Model of an ion on sidebands of two modes with a Kerr term: lowest level of a sector

A doublet (σz = ±1, σ₊ = σ₋† = |↑⟩⟨↓|) couples to untruncated oscillators a and b. In units of a's quantum,
H = a†a + b†b + 1.5σz + 0.25a†²a² + 0.3(a²σ₊ + a†²σ₋) + (b†σ₊ + bσ₋).
Enclose the lowest energy E among the states that H connects to |0,0,↑⟩ (no quanta in a, none in b).

Bounds are rounded outwards (lower ones down, upper ones up). Gaps, misses and percentage errors come from the printed numbers.

bσ₋ annihilates |0,0,↑⟩, and a†²σ₋ and b†σ₊ alternately generate |0,0,↑⟩, |2,0,↓⟩, |2,1,↑⟩, |4,1,↓⟩, |4,2,↑⟩, …. In this chain d(n) = ⟨n|H|n⟩ and β(n) = ⟨n−1|H|n⟩², counting sites from 0.
|2j,j,↑⟩: d(2j) = 2j + j + 1.5 + 0.25(2j)(2j−1) = j² + 2.5j + 1.5, β(2j) = j.
|2j+2,j,↓⟩: d(2j+1) = (2j+2) + j − 1.5 + 0.25(2j+2)(2j+1) = j² + 4.5j + 1, β(2j+1) = 0.09(2j+2)(2j+1).
Thus d = 1.5, 1, 5, 6.5, 10.5, 14, 18, 23.5, … and β = 0, 0.18, 1, 1.08, 2, 2.7, 3, 5.04, ….

For any weight q > 0, a link can lower the energy by at most qψ(n)² + (β/q)ψ(n−1)², by a completed square. So H ≥ diag R, with R(n) = d(n) − q(n) − β(n+1)/q(n+1) and q(0) = 0. The weights q(2j) = 2.5j and q(2j+1) = 0.125(2j+2) give
R(2j) = j² + 2.5j + 1.5 − 2.5j − 0.72(2j+1) = j² − 1.44j + 0.78,
R(2j+1) = j² + 4.5j + 1 − 0.125(2j+2) − 0.4 = j² + 4.25j + 0.35.
So R = 0.78, 0.35, 0.34, 5.6, 1.9, … and E ≥ R(2) = 0.34.

Now keep sites 0 to 4 exact. For the tail, q(2j) = 4j and q(2j+1) = 1.25(2j+2) give
R(2j) = j² + 2.5j + 1.5 − 4j − 0.072(2j+1) = j² − 1.644j + 1.428,
R(2j+1) = j² + 4.5j + 1 − 1.25(2j+2) − 0.25 = j² + 2j − 1.75.
Beyond site 4, R(n) ≥ R(6) = 5.496 ≥ x = 0.57, so there the pivots of H − x, eliminated inwards by p(n) = d(n) − x − β(n+1)/p(n+1), are at least q(n). From q(5) = 7.5, rounding down:
p(4): 9.93 − 2.7/7.5 → 9.57
p(3): 5.93 − 2/9.57 → 5.721
p(2): 4.43 − 1.08/5.721 → 4.241
p(1): 0.43 − 1/4.241 → 0.194
p(0): 0.93 − 0.18/0.194 → 0.002
All are positive, so E ≥ 0.57. The state ψ = (9, −20, 5, −1) has Σψ² = 507 and Σdψ² = 121.5 + 400 + 125 + 6.5 = 653, and the links subtract 2(180√0.18 + 100√1 + 5√1.08) ≥ 363.12, so ⟨H⟩ ≤ (653 − 363.12)/507 ≤ 0.572.

The coupling lowers the level by S = d(1) − E ≈ 0.429. Each row is a separate certificate, whose pivots keep more digits than the worked ones.
last site kept | lower (pivots) | upper (chain cut there) | gap/S | time
1 | 0.55 | 0.76 | 0.49 | 3 ms
2 | 0.5693 | 0.5785 | 0.021 | 3 ms
3 | 0.57046 | 0.57083 | 8.6e-4 | 3 ms
4 | 0.570529 | 0.570541 | 2.8e-5 | 4 ms
5 | 0.57053459 | 0.57053471 | 2.8e-7 | 4 ms
6 | 0.5705346271 | 0.5705346297 | 6.1e-9 | 4 ms

The bound 0.34 misses by 54% of S, of which 38% is ⟨R⟩ − R(2) and 62% the dropped squares. Uncertified, ⟨a†a⟩ ≈ 1.67, ⟨b†b⟩ ≈ 0.0454 and ⟨σz⟩ ≈ −0.583.

Second-order perturbation theory about site 1 gives 1 − 0.18/0.5 − 1/4 ≈ 0.390, which is too low by 42% of S.

With the couplings scaled by λ, new round weights, and the miss and S taken from each row's upper bound:
λ | bound from the least R | E | its miss/S
0.25 | 0.9500 | [0.9635, 0.9636] | 37%
0.5 | 0.8125 | [0.8676, 0.8677] | 42%
1.5 | −0.350 | [0.181, 0.182] | 65%
2 | −1.050 | [−0.282, −0.281] | 60%
3 | −2.90 | [−1.42, −1.41] | 62%